Ground state of 6 logarithmic charges on the half-line x > −3 beside 2 fixed charges

6 classical unit charges move on the half-line x > −3, with the pair energy −ln|x − x′|. Each also has the energy U(x) = (1/2)x − 5 ln|x + 3| − 2 ln|x|, from a uniform field, a charge 5 fixed at −3 and a charge 2 fixed at 0. Find the lowest energy E₀, and how many charges lie on each side of 0.

Bounds, including the cost of any other n, are rounded outwards (lower ones down, upper ones up). Gaps come from the printed bounds.

With the order fixed, and the number n of charges left of 0, every term is convex, so the energy lies above its tangent plane and a stationary point is that sector's minimum. Following Stieltjes, let y = Π(x − x_i). The force on x_i from the other mobile charges is y″/(2y′), and must equal U′ = 1/2 − 5/(x + 3) − 2/x. So (x² + 3x)y″ + (−x² + 11x + 12)y′ vanishes at all 6 zeros of y, and is a multiple of y. The leading power fixes the factor as −6x + λ, with λ still free.

Moving −6xy to the left leaves a tridiagonal eigenvalue problem for λ:
1 ↦ 6x
x ↦ 5x² + 11x + 12
x² ↦ 4x³ + 24x² + 30x
x³ ↦ 3x⁴ + 39x³ + 54x²
x⁴ ↦ 2x⁵ + 56x⁴ + 84x³
x⁵ ↦ x⁶ + 75x⁵ + 120x⁴
x⁶ ↦ 96x⁶ + 162x⁵
The leading minors of λ minus this matrix, by the three-term recursion, are
λ
λ² − 11λ − 72
λ³ − 35λ² + 42λ + 1728
λ⁴ − 74λ³ + 1191λ² + 2466λ − 51840
λ⁵ − 130λ⁴ + 5083λ³ − 55410λ² − 200520λ + 2467584
λ⁶ − 205λ⁵ + 14593λ⁴ − 418875λ³ + 3669390λ² + 16914744λ − 172627200
λ⁷ − 301λ⁶ + 34111λ⁵ − 1798743λ⁴ + 43057944λ³ − 326370276λ² − 1763958384λ + 16172462592

The last has 7 real roots. Each gives a y with a different n, as isolating its zeros in interval arithmetic shows, so every sector is covered. Σx and E use the unrounded zeros.
λ | Σx | zeros | n | E, at least
−6.339 | 102.339 | 4.819, 8.531, 12.87, 18.096, 24.612, 33.41 | 0 | −102.685906
6.458 | 89.542 | −1.106, 6.89, 11.447, 16.773, 23.35, 32.189 | 1 | −98.1494
21.45 | 74.55 | −1.504, −0.728, 9.401, 15.014, 21.723, 30.644 | 2 | −89.9056
38.66 | 57.34 | −1.774, −1.11, −0.52, 12.496, 19.574, 28.673 | 3 | −77.7436
58.044 | 37.956 | −1.974, −1.399, −0.858, −0.392, 16.501, 26.078 | 4 | −61.3914
79.558 | 16.442 | −2.127, −1.626, −1.135, −0.684, −0.308, 22.322 | 5 | −40.5342
103.169 | −7.169 | −2.248, −1.808, −1.365, −0.94, −0.559, −0.249 | 6 | −14.7737
Each sector attains its E, so −102.685906 ≤ E₀ ≤ −102.685905, with n = 0. Any other n costs at least 4.5 more. For n = 0, y ≈ x⁶ − 102.3x⁵ + 4081x⁴ − 80709x³ + 829100x² − 4159000x + 7874000.

Cluster bounds, for comparison. Averaging over all subsets of m charges, E is 30/(m(m − 1)) times the mean energy of a subset in the weaker field tU, with t = (m − 1)/5. The same equation gives a subset's minimum. The last column is the gap per pair, relative to the unit coupling.
m | t | best positions | minimum | factor | lower bound | gap
2 | 1/5 | 7.325, 26.761 | −7.39759 | 15 | −110.964 | 55%
3 | 2/5 | 6.105, 15.336, 29.711 | −21.37462 | 5 | −106.874 | 28%
4 | 3/5 | 5.482, 11.585, 19.735, 31.413 | −41.93730 | 5/2 | −104.844 | 14%
5 | 4/5 | 5.092, 9.689, 15.35, 22.583, 32.564 | −69.04889 | 3/2 | −103.574 | 5.9%